Conditions for an energy difference from 2-RDM bounds: 6 electrons in 6 orbitals of pyridazine with its C2–H8 bond stretched to 1.95 Å

Pyridazine (C₄H₄N₂, SMILES c1ccnnc1, with its heavy atoms numbered from the left), with its C2–H8 bond stretched from 1.08 to 1.95 Å. Bond lengths in Å: C1–C2 1.38; C2–C3, C1–C6 1.39. We keep 6 electrons in 6 localized RHF/6-31G* orbitals, and freeze the other 36. Filled in the mean field: 1 = σ(C1–C2), 2 = σ(C2–H8), 3 = π(C1–C2–C3). Empty: 4 = π*(C2–C1–C6), 5 = σ*(C2–H8), 6 = σ*(C1–C2).

H = Σ h_pq E_pq + ½ Σ (pq|rs)(E_pq E_rs − δ_qr E_ps), where E_pq = a_p†a_q + b_p†b_q, and a and b annihilate up and down electrons. Our bounds are for this finite model, defined by these rounded integrals, with h_pq = h_qp, (pq|rs) = (qp|rs) = (rs|pq) and all others zero. Repulsion integrals under 8 were replaced by their mean field. All energies are in millihartree.
h11 = −3190, h22 = −2197, h33 = −2296, h44 = −1897, h55 = −2027, h66 = −1953, h12 = −63, h15 = 9, h16 = 177, h25 = −419, h26 = 65, h34 = −132, h56 = 40
(11|11) = 757, (11|22) = 341, (11|33) = 458, (11|44) = 470, (11|55) = 374, (11|66) = 680, (22|22) = 484, (22|33) = 298, (22|44) = 273, (22|55) = 488, (22|66) = 341, (33|33) = 397, (33|44) = 382, (33|55) = 317, (33|66) = 446, (44|44) = 443, (44|55) = 292, (44|66) = 480, (55|55) = 527, (55|66) = 376, (66|66) = 667
(12|12) = 16, (13|13) = 48, (14|14) = 20, (15|15) = 21, (16|16) = 147, (23|23) = 10, (24|24) = 10, (25|25) = 168, (26|26) = 15, (34|34) = 85, (35|35) = 9, (36|36) = 21, (45|45) = 10, (46|46) = 34, (56|56) = 21
(11|12) = −10, (11|15) = −25, (11|16) = −8, (11|25) = 127, (11|26) = −33, (22|12) = 22, (22|15) = 25, (22|16) = −60, (22|34) = 58, (33|15) = −11, (33|16) = −25, (33|25) = 95, (33|26) = −8, (33|34) = 24, (33|56) = 8, (44|15) = −13, (44|16) = 31, (44|25) = 86, (44|26) = −18, (44|34) = −32, (55|12) = 18, (55|15) = 22, (55|16) = −75, (55|34) = 66, (66|12) = −9, (66|15) = −21, (66|25) = 129, (66|26) = −26
(12|15) = 17, (12|16) = −18, (12|25) = 12, (12|34) = 12, (12|56) = −11, (13|24) = 11, (13|45) = 8, (13|46) = −36, (14|36) = −20, (14|46) = 8, (15|16) = −11, (15|26) = −8, (15|34) = 9, (15|56) = −15, (16|25) = −41, (16|26) = −11, (16|34) = −84, (16|56) = −13, (23|24) = 9, (23|35) = 9, (23|45) = 9, (24|35) = 8, (24|45) = 9, (24|46) = −8, (25|34) = 33, (25|56) = 8, (26|34) = 11, (26|56) = 15, (34|56) = 11, (35|45) = 9

Let Δ be the energy of the lowest triplet with 6 electrons less that of the lowest singlet with 6, which is a spin gap within these orbitals. The difference of two lower bounds only estimates Δ. A rigorous window takes each lower bound against the other state's upper bound, so its width is the sum of the two gaps. Which conditions narrow it? The variational 2-RDM (two-electron reduced density matrix) lower bound, or bootstrap, is a semidefinite program. Its unknowns are the one- and two-body moments (expectation values), and it minimizes ⟨H⟩ under conditions that the true state meets. The moments that it finds, the minimizer, need not be those of any state. They can be taken real, and averaged over spin rotations and the changes of orbitals' signs that leave H unchanged. For an open shell, averaging over rotations makes the program smaller but the bound weaker. We start with the sum rules ⟨N⟩ = 6, ⟨E_pq N⟩ = 6⟨E_pq⟩ and ⟨S²⟩ = 0 for the singlet, or ⟨N⟩ = 6, ⟨E_pq N⟩ = 6⟨E_pq⟩ and ⟨S²⟩ = 2 for the triplet, and with ⟨O†O⟩ ≥ 0 for every O that removes two electrons (the P condition), adds two (Q) or moves one (G). At each step we try further conditions, going on to larger ones, up to a limit, if none gains much. We shortlist them by their results, and from that list keep for both states the cheapest that narrows the window at least half as much as the best. Where a cost differs between the states we give the larger.

For orbital 1, say, α1 = a1†a1, β1 = b1†b1, α1′ = 1 − α1, n1 = E11, m1 = 2 − n1, q1 = n1 − 1, S1 is its spin, and z1, s1 and d1 project on zero, single and double occupation. Numbers are computed in floating point unless they are called proved. Proved bounds are rounded outwards. Unproved energies and gains can be off by 1 in their last digit, as we round them so that they add up. Working uses the printed numbers, an expectation value given without working uses the unrounded moments, and a 0 may be a small number rounded.

The upper bounds come from trial states. Their main configurations are given as the number of electrons in each orbital, with their weights rounded down.
With 6 electrons, the lowest singlet eigenvector is at −9566.616, with 222000 91.2%, 202020 6.4%, 220200 0.74%, 121101 0.54%, 022002 0.30%, 211110 0.25%.
With 6 electrons, the lowest triplet eigenvector is at −9421.526, with 212010 96.3%, 210210 0.83%, 111111 0.58%, 212001 0.58%, 211110 0.41%, 221100 0.31%.
They put Δ at 145.090.

Step 1. P, Q and G leave gaps of 3.324 and 12.682. So the difference of the two lower bounds has an error of −9.358, and the window on Δ has width 16.006.

We look at the singlet. We show a few of the moments, rounded, in units of 10⁻⁴. We mostly pick ones that differ a lot from the trial state's, or that a test below depends on.
moment | meaning | trial state | minimizer
z2 | σ(C2–H8) empty | 663 | 683
m2n4 | holes in σ(C2–H8) times electrons in π*(C2–C1–C6) | 65 | 157
m3n5 | holes in π(C1–C2–C3) times electrons in σ*(C2–H8) | 67 | 160
n4n5 | electrons in π*(C2–C1–C6) times electrons in σ*(C2–H8) | 65 | 180
S2·S3 | spin correlation of σ(C2–H8) and π(C1–C2–C3) | −18 | −30
E41E63 | electrons from σ(C1–C2) to π*(C2–C1–C6) and from π(C1–C2–C3) to σ*(C1–C2) | −209 | −110
E42E53 | electrons from σ(C2–H8) to π*(C2–C1–C6) and from π(C1–C2–C3) to σ*(C2–H8) | −337 | −691
Against the trial state, the minimizer changes the terms of H that move no electrons by +4.40. Among the others, it saves most on moving two electrons from σ(C2–H8) and π(C1–C2–C3) to π*(C2–C1–C6) and σ*(C2–H8) (−1.55), then two electrons from σ(C1–C2) and π(C1–C2–C3) to π*(C2–C1–C6) and σ*(C1–C2) (−1.40), then a pair from σ(C1–C2) to σ*(C1–C2) (−1.07).
With K = n4 + n5 + n6 electrons excited, ⟨K(K − 1)⟩/⟨K⟩ would be 1 for double excitations alone. It is 1.07 in the trial state and 1.25 in the minimizer, whose excitations come in larger bunches.

To find the numbered tests, we scan thousands of simple inequalities at the minimizer, and pick a few that it breaks, favouring short ones with a large estimated gain. For contrast, we sometimes add one that it meets.

(1) The spin of π(C1–C2–C3) can couple to σ(C2–H8) only while that holds one electron, and S2·S3 is −¾ in a singlet and ¼ in a triplet. So S2·S3 ≥ −¾ s2.
⟨¾ s2 + S2·S3⟩ = ¾(23) + (−30) = −12.75, which is impossible. The trial state gives 10.4. Mixing in 12.75/23.15 ≈ 55% of the trial state would repair it, so alone it can close at most that much of the gap.

We look at the triplet. The unit is now 10⁻³.
moment | meaning | trial state | minimizer
d6 | σ*(C1–C2) doubly occupied | 4 | 9
s2 | σ(C2–H8) singly occupied | 992 | 782
s5 | σ*(C2–H8) singly occupied | 990 | 783
S3·S5 | spin correlation of π(C1–C2–C3) and σ*(C2–H8) | 1 | 31
E52² | a pair from σ(C2–H8) to σ*(C2–H8) | −3 | −104
Against the trial state, the minimizer changes the terms of H that move no electrons by +22.22. Among the others, it saves most on moving a pair from σ(C2–H8) to σ*(C2–H8) (−17.04), then a pair from σ(C1–C2) to σ*(C1–C2) (−6.43), then two electrons from σ(C1–C2) and π(C1–C2–C3) to π*(C2–C1–C6) and σ*(C1–C2) (−5.91).

(2) The spin of σ*(C2–H8) can couple to π(C1–C2–C3) only while that holds one electron. So S3·S5 ≤ ¼ s3.
⟨¼ s3 − S3·S5⟩ = ¼(89) − 31 = −8.75, which is impossible. The trial state gives 2.9. So alone it can close at most 8.75/11.65 ≈ 75% of the gap.

(3) An odd number of electrons in σ(C2–H8) leaves a net spin. With Y = q2 and T = 2 S1 − S2 + 2 S6, Y + 2Tz is odd, so its square is at least 1, and averaging over rotations gives 3Y² + 4T² ≥ 3.
⟨Y²⟩ = ⟨1 − s2⟩ = 1000 − 782 = 218
⟨T²⟩ = ⟨3 s1 + ¾ s2 + 3 s6 − 4 S1·S2 + 8 S1·S6 − 4 S2·S6⟩ = 3(10) + ¾(782) + 3(9) − 4(5) + 8(−4) − 4(6) = 567.5
⟨3Y² + 4T² − 3⟩ = 3(218) + 4(567.5) − 3000 = −76, which is impossible. The trial state gives 133.

Erdahl's T1 condition is ⟨O†O + OO†⟩ ≥ 0 for any sum O of products of three annihilators. The three-body terms cancel. Braces limit O to some orbitals. Three sets in braces give the orbitals for each of O's three factors. Doublet or quartet limits O to that spin. We can ask that a few orbitals have a positive reduced density matrix, with only the electron numbers and spins that the other orbitals can complete. Its higher moments are new unknowns, shared with any other condition on those orbitals.
A condition's cost is its number of Lagrange multipliers: one for an equation or inequality, and r(r + 1)/2 for each spin block with r rows, which makes 2034 for P, Q and G. Its gain is the rise in the bound when we add it and solve again.
To search for good orbitals for a type of condition, we estimate the gains of many choices for one state, solve with up to three of the most promising, and list the best for that state. Other candidates may just take the orbitals of a numbered test. In all we solve with 15 conditions, and list 9.
condition | cost | singlet's gain | triplet's gain | error | width
(1) alone | 1 | 0.049 | 0.000 | −9.407 | 15.957
(2) alone | 1 | 0.000 | 0.942 | −8.416 | 15.064
(2) for every choice of orbitals | 30 | 0.036 | 2.284 | −7.110 | 13.686
(3) for every choice of orbitals | 60 | 0.000 | 0.382 | −8.976 | 15.624
density matrix of {2,3,4} | 105 | 0.099 | 2.091 | −7.366 | 13.816
T1 on {1,6}{5,6}{1,2,5} | 130 | 0.465 | 3.160 | −6.663 | 12.381
quartet T1 | 210 | 0.336 | 0.000 | −9.694 | 15.670
T1 on {2,3,4,5} | 220 | 0.435 | 4.137 | −5.656 | 11.434
density matrices of {1,4,5}, {2,3,6} and {3,4,6} | 315 | 0.238 | 2.474 | −7.122 | 13.294
We keep (2) for every choice of orbitals, and the gaps become 3.288 and 10.398.

Step 2. The triplet has the larger gap. The unit is now 10⁻⁴.
moment | meaning | trial state | minimizer
s2 | σ(C2–H8) singly occupied | 9925 | 7806
s5 | σ*(C2–H8) singly occupied | 9898 | 7837
m3n4 | holes in π(C1–C2–C3) times electrons in π*(C2–C1–C6) | 488 | 1541
E52² | a pair from σ(C2–H8) to σ*(C2–H8) | −26 | −1038
E64² | a pair from π*(C2–C1–C6) to σ*(C1–C2) | 32 | 135

T2 is like T1, but for products of a creator followed by two annihilators. The negative eigenvalues of the whole T1 matrix, over spin orbitals, add up to −1699 in those units, with most weight on products of the orbitals 234 (11%), 345 (8%), 156 (7%) and 145 (6%). Those of T2 add up to −4327, led by 3†16 (5%), 4†16 (4%), 6†16 (4%) and 5†34 (4%).

(4) X = m3 − n4, or 2 less the electrons in π(C1–C2–C3) and π*(C2–C1–C6), takes integer values, so X² ≥ X.
⟨X⟩ = ⟨m3 − n4⟩ = 1338 − 1294 = 44
⟨X²⟩ = ⟨m3 + n4 + 2 z3 + 2 d4 − 2 m3n4⟩ = 1338 + 1294 + 2(116) + 2(110) − 2(1541) = 2
⟨½X(X − 1)⟩ = ½(2) − ½(44) = −21, which is impossible. The trial state gives 5. So alone it can close at most 21/26 ≈ 81% of the gap.

(5) An orbital that is empty or doubly occupied acts as a spin ½ (Anderson's pseudospin), which adding a pair flips. W = ¼[(n4 − 1)(n6 − 1) + (E46² + E64²)] is a product of the pseudospins of π*(C2–C1–C6) and σ*(C1–C2). It is ¼ or −¾ if neither is singly occupied, and otherwise 0. So W ≤ ¼(1 − s4).
⟨¼(1 − s4) − W⟩ = ⟨¼ n6 + ½ d4 − ¼ n4n6 − ½ E64²⟩ = ¼(248) + ½(110) − ¼(254) − ½(135) = −14, which is impossible. The trial state gives 60.

We solve with 15 conditions, and list 8.
condition | cost | singlet's gain | triplet's gain | error | width
(4) alone | 1 | 0.010 | 0.052 | −7.068 | 13.624
(4) for every choice of orbitals | 15 | 0.010 | 0.052 | −7.068 | 13.624
(5) for every choice of orbitals | 30 | 0.000 | 0.046 | −7.064 | 13.640
density matrix of {1,5,6} | 105 | 0.138 | 1.147 | −6.101 | 12.401
quartet T1 | 210 | 0.359 | 0.012 | −7.457 | 13.315
T1 on {1,2,5,6} | 220 | 0.979 | 2.551 | −5.538 | 10.156
quartet T2 on {1,4,5,6}†{1,5,6}{3,5,6} | 300 | 0.202 | 0.335 | −6.977 | 13.149
T1 on {3,4}{1,2,3,4}{1,3,4,5} | 451 | 0.444 | 3.409 | −4.145 | 9.833
We keep T1 on {1,2,5,6}, and the gaps become 2.309 and 7.847.

Step 3. The triplet has the larger gap.
moment | meaning | trial state | minimizer
s2 | σ(C2–H8) singly occupied | 9925 | 8284
s5 | σ*(C2–H8) singly occupied | 9898 | 8274
E31² | a pair from σ(C1–C2) to π(C1–C2–C3) | 32 | 128
E52² | a pair from σ(C2–H8) to σ*(C2–H8) | −26 | −822
E64² | a pair from π*(C2–C1–C6) to σ*(C1–C2) | 32 | 129

(6) This tests the amplitude for moving a pair from π*(C2–C1–C6) to σ*(C1–C2) with the T1 operators u = a1a6b6, v = a1a4b4 and w = a2a6b6, writing (u,v) for ⟨u†v + vu†⟩.
(u,u) = ⟨α1α6β6 + α1′α6′β6′⟩ = ⟨½ m1 + d6 − ½ m1n6⟩ = ½(208) + 59 − ½(283) = 21.5
(v,v) = ⟨α1α4β4 + α1′α4′β4′⟩ = ⟨½ m1 + d4 − ½ m1n4⟩ = ½(208) + 119 − ½(240) = 103
(w,w) = ⟨α2α6β6 + α2′α6′β6′⟩ = ⟨½ − ½ q2 − ½ n6 + d6 + ½ q2n6⟩ = 5000 − ½(1499) − ½(223) + 59 + ½(66) = 4231
(u,v) = ⟨a6†b6†b4a4⟩ = ⟨½ E64²⟩ = ½(129) = 64.5
(u,w) = ⟨−a2†a1 + a2†a1α6 + a2†a1β6⟩ = ⟨−½ E21 + ½ E21n6⟩ = −½(487) + ½(6) = −240.5
(v,w) = 0
For O = 16u − 8v + w, (O,O) = 256(21.5) + 64(103) + 4231 − 256(64.5) + 32(−240.5) − 16(0) = −7881, which is impossible. The trial state gives 6226. So alone it can close at most 7881/14107 ≈ 56% of the gap.

(7) W = ¼[(n1 − 1)(n3 − 1) + (E13² + E31²)] is a product of the pseudospins of σ(C1–C2) and π(C1–C2–C3). It is ¼ or −¾ if neither is singly occupied, and otherwise 0. So W ≤ ¼(1 − s3).
⟨¼(1 − s3) − W⟩ = ⟨¼ m1 + ½ z3 − ¼ m1m3 − ½ E31²⟩ = ¼(208) + ½(115) − ¼(232) − ½(128) = −12.5, which is impossible. The trial state gives 52.

We solve with 12 conditions, and list 7.
condition | cost | singlet's gain | triplet's gain | error | width
(6) alone | 1 | 0.000 | 0.271 | −5.267 | 9.885
density matrix of {1,3} | 15 | 0.000 | 0.106 | −5.432 | 10.050
(7) for every choice of orbitals | 30 | 0.000 | 0.039 | −5.499 | 10.117
T1 on {2,3,4} | 37 | 0.000 | 0.761 | −4.777 | 9.395
T1 on {2,5}{3,4}{3,4} | 39 | 0.188 | 2.690 | −3.036 | 7.278
density matrix of {2,3,4} | 105 | 0.001 | 0.849 | −4.690 | 9.306
quartet T2 on {1,2,4,6}†{1,5,6}{3,5,6} | 300 | 0.019 | 0.240 | −5.317 | 9.897
We keep T1 on {2,5}{3,4}{3,4}, and the gaps become 2.121 and 5.157.

Step 4. The triplet has the larger gap.
moment | meaning | trial state | minimizer
s2 | σ(C2–H8) singly occupied | 9925 | 7839
s5 | σ*(C2–H8) singly occupied | 9898 | 7831
m1n4 | holes in σ(C1–C2) times electrons in π*(C2–C1–C6) | 76 | 275
E52² | a pair from σ(C2–H8) to σ*(C2–H8) | −26 | −1045
E64² | a pair from π*(C2–C1–C6) to σ*(C1–C2) | 32 | 117

(8) W = 3 S1·S6 − 5 S1·S4 vanishes unless σ(C1–C2) has an unpaired electron. If only orbital 6 has one too, W ≥ −9/4, and if only 4 has, W ≥ −5/4. If both have, W is −½ in the quartet and −3 or 4 in the doublets. So W ≥ −3 s1.
⟨3 s1 + 3 S1·S6 − 5 S1·S4⟩ = 3(79) + 3(−32) − 5(20) = 41, so it holds. The trial state gives 125.

(9) This tests the amplitude for moving a pair from π*(C2–C1–C6) to σ*(C1–C2) with the T1 operators u = a1a6b6, v = a1a4b4 and w = a2a6b6.
(u,u) = ⟨α1α6β6 + α1′α6′β6′⟩ = ⟨½ m1 + d6 − ½ m1n6⟩ = ½(211) + 63 − ½(287) = 25
(v,v) = ⟨α1α4β4 + α1′α4′β4′⟩ = ⟨½ m1 + d4 − ½ m1n4⟩ = ½(211) + 86 − ½(275) = 54
(w,w) = ⟨α2α6β6 + α2′α6′β6′⟩ = ⟨½ − ½ q2 − ½ n6 + d6 + ½ q2n6⟩ = 5000 − ½(1885) − ½(217) + 63 + ½(87) = 4055.5
(u,v) = ⟨a6†b6†b4a4⟩ = ⟨½ E64²⟩ = ½(117) = 58.5
(u,w) = ⟨−a2†a1 + a2†a1α6 + a2†a1β6⟩ = ⟨−½ E21 + ½ E21n6⟩ = −½(498) + ½(7) = −245.5
(v,w) = 0
For O = 15u − 10v + w, (O,O) = 225(25) + 100(54) + 4055.5 − 300(58.5) + 30(−245.5) − 20(0) = −9834.5, which is impossible. The trial state gives 10231.

We solve with 21 conditions, and list 10.
condition | cost | singlet's gain | triplet's gain | error | width
T1 on {1,2}{4,6}{4,6} | 39 | 0.026 | 0.595 | −2.467 | 6.657
density matrix of {1,3,6} | 105 | 0.060 | 0.430 | −2.666 | 6.788
T1 on {1,2,4,6} | 220 | 0.036 | 0.668 | −2.404 | 6.574
T1 on {1,3,4,6} | 220 | 0.066 | 0.844 | −2.258 | 6.368
quartet T2 on {2,3,4,5} | 300 | 0.261 | 0.000 | −3.297 | 7.017
density matrices of {1,3,4}, {1,3,6}, {1,4,6} and {3,4,6} | 420 | 0.079 | 0.807 | −2.308 | 6.392
T1 on {1,3}{4,5,6}{1,3,4,6} | 451 | 0.192 | 1.256 | −1.972 | 5.830
T1 on {1,3,4,5,6} | 875 | 0.376 | 1.788 | −1.624 | 5.114
T2 on {1,6}†{3,4,6}{1,3,4,5,6} | 1074 | 0.058 | 0.996 | −2.098 | 6.224
T1 on {1,2,6}{3,4,5,6}{3,4,5,6} | 1110 | 0.538 | 1.997 | −1.577 | 4.743
We keep T1 on {1,3}{4,5,6}{1,3,4,6}, and the gaps become 1.929 and 3.901.

Step 5. The triplet has the larger gap.
moment | meaning | trial state | minimizer
s2 | σ(C2–H8) singly occupied | 9925 | 8472
s5 | σ*(C2–H8) singly occupied | 9898 | 8479
m1n4 | holes in σ(C1–C2) times electrons in π*(C2–C1–C6) | 76 | 184
m3n4 | holes in π(C1–C2–C3) times electrons in π*(C2–C1–C6) | 488 | 1229
E52² | a pair from σ(C2–H8) to σ*(C2–H8) | −26 | −722

(10) This tests the amplitude for moving an electron from σ(C1–C2) to σ(C2–H8) with the T1 operators u = b1a4a6, v = a3a4b4 and w = b2a4a6.
(u,u) = ⟨β1α4α6 + β1′α4′α6′⟩ = ⟨½ m1 − ¼ m1n4 − ¼ m1n6 + ¼ n4n6 − ⅓ S1·S4 − ⅓ S1·S6 + ⅓ S4·S6⟩ = 18
(v,v) = ⟨α3α4β4 + α3′α4′β4′⟩ = ⟨½ m3 + d4 − ½ m3n4⟩ = 16
(w,w) = ⟨β2α4α6 + β2′α4′α6′⟩ = ⟨½ − ½ q2 − ¼ n4 − ¼ n6 + ¼ q2n4 + ¼ q2n6 + ¼ n4n6 − ⅓ S2·S4 − ⅓ S2·S6 + ⅓ S4·S6⟩ = 4027
(u,v) = ⟨−a6†b1†b4a3⟩ = ⟨−⅙ E13E64 − ⅓ E63E14⟩ = −13
(u,w) = ⟨−b2†b1 + b2†b1α4 + b2†b1α6⟩ = ⟨−½ E21 + ⅓ E21n4 + ⅓ E21n6 + ⅙ E41E24 + ⅙ E61E26⟩ = −302
(v,w) = ⟨−a6†b2†b4a3⟩ = ⟨−⅙ E23E64 − ⅓ E63E24⟩ = 12
For O = 15u + 7v + w, (O,O) = 225(18) + 49(16) + 4027 + 210(−13) + 30(−302) + 14(12) = −2761, which is impossible. The trial state gives 3286.

We solve with 10 conditions, and list 6.
condition | cost | singlet's gain | triplet's gain | error | width
(10) with any coefficients | 6 | 0.000 | 0.092 | −1.880 | 5.738
quartet T1 | 210 | 0.255 | 0.176 | −2.051 | 5.399
density matrices of {1,2,4}, {1,5,6} and {3,4,6} | 315 | 0.015 | 0.138 | −1.849 | 5.677
quartet T2 on {2,3,4,5}†{1,3,4,5}{2,3,4,5} | 820 | 0.322 | 0.000 | −2.294 | 5.508
density matrix of {1,2,3,4} | 860 | 0.049 | 1.175 | −0.846 | 4.606
T1 on {1,3,4}{3,4,6}{2,4,5,6} | 1126 | 0.364 | 1.645 | −0.691 | 3.821
We keep the density matrix of {1,2,3,4}, and the gaps become 1.880 and 2.726.

Step 6. The triplet has the larger gap.
moment | meaning | trial state | minimizer
q2 | excess electrons in σ(C2–H8) | 60 | 149
s2 | σ(C2–H8) singly occupied | 9925 | 9832
m1n4 | holes in σ(C1–C2) times electrons in π*(C2–C1–C6) | 76 | 136
m1n6 | holes in σ(C1–C2) times electrons in σ*(C1–C2) | 199 | 236
E41E63 | electrons from σ(C1–C2) to π*(C2–C1–C6) and from π(C1–C2–C3) to σ*(C1–C2) | −202 | −30

(11) The spin of σ(C1–C2) can't pair fully with π(C1–C2–C3) and σ*(C1–C2) at once. They have spin j ≤ 1, and its product with a spin ½ is at least −(j + 1)/2. So S1·(S3 + S6) ≥ −s1.
⟨s1 + S1·S3 + S1·S6⟩ = 83 + (−26) + (−34) = 23, so it holds. The trial state gives 42.

(12) This tests the amplitude for moving an electron from σ(C1–C2) to σ(C2–H8) with the T1 operators u = a1a4a6 and v = a2a4a6.
(u,u) = ⟨α1α4α6 + α1′α4′α6′⟩ = ⟨½ m1 − ¼ m1n4 − ¼ m1n6 + ¼ n4n6 + ⅓ S1·S4 + ⅓ S1·S6 + ⅓ S4·S6⟩ = ½(190) − ¼(136) − ¼(236) + ¼(89) + ⅓(11) + ⅓(−34) + ⅓(−31) = 6.25
(v,v) = ⟨α2α4α6 + α2′α4′α6′⟩ = ⟨½ − ½ q2 − ¼ n4 − ¼ n6 + ¼ q2n4 + ¼ q2n6 + ¼ n4n6 + ⅓ S2·S4 + ⅓ S2·S6 + ⅓ S4·S6⟩ = 5000 − ½(149) − ¼(404) − ¼(205) + ¼(100) + ¼(85) + ¼(89) + ⅓(−11) + ⅓(18) + ⅓(−31) ≈ 4834
(u,v) = ⟨−a2†a1 + a2†a1α4 + a2†a1α6⟩ = ⟨−½ E21 + ⅙ E21n4 + ⅙ E21n6 − ⅙ E41E24 − ⅙ E61E26⟩ = −½(562) + ⅙(4) + ⅙(10) − ⅙(−22) − ⅙(−24) = −271
For O = 17u + v, (O,O) = 289(6.25) + 4834 + 34(−271) ≈ −2574, which is impossible. The trial state gives 1517.

T2′ extends T2 by letting each of its two squares add its own single annihilators, on any of the same orbitals, to O.
We solve with 14 conditions, and list 8.
condition | cost | singlet's gain | triplet's gain | error | width
(12) with any coefficients | 3 | 0.000 | 0.101 | −0.745 | 4.505
quartet T1 | 210 | 0.301 | 0.347 | −0.800 | 3.958
T2′ on {1,5,6} | 606 | 0.000 | 0.010 | −0.836 | 4.596
quartet T2 on {1,2,3,6}†{1,2,6}{2,4,5,6} | 666 | 0.253 | 0.469 | −0.630 | 3.884
density matrix of {1,2,5,6} | 860 | 0.844 | 0.610 | −1.080 | 3.152
T1 on {1,2,3,4,6} | 875 | 0.130 | 0.397 | −0.579 | 4.079
all of T1 | 2695 | 1.152 | 1.575 | −0.423 | 1.879
quartet T2 on {1,3,4,5,6}†{1,3,4,5,6}{2,3,4,5,6} | 2850 | 0.828 | 0.641 | −1.033 | 3.137
We keep the density matrix of {1,2,5,6}, and the gaps become 1.036 and 2.116. The window is narrower, but the two errors cancel less well than before.

For comparison, P, Q and G would leave 0.749 and 1.403 with all of T1 at a cost of 2695, or 0.105 and 1.001 with all of T2′ at a cost of 30201.

For the member of the multiplet with Sz = S, which S₊ annihilates, instead of the average over rotations, P, Q and G alone would cost 5772 and leave an energy gap of 1.054 for the triplet.

For the conditions that we kept, the Lagrange multipliers write H as a constant plus terms with nonnegative expectation values (a sum-of-squares certificate, too long to print). Rounding them and the trial states, checking in exact arithmetic and rounding the result outwards proves −9567.653 ≤ E(singlet) ≤ −9566.615 and −9423.643 ≤ E(triplet) ≤ −9421.526.
So 142.972 ≤ Δ ≤ 146.127.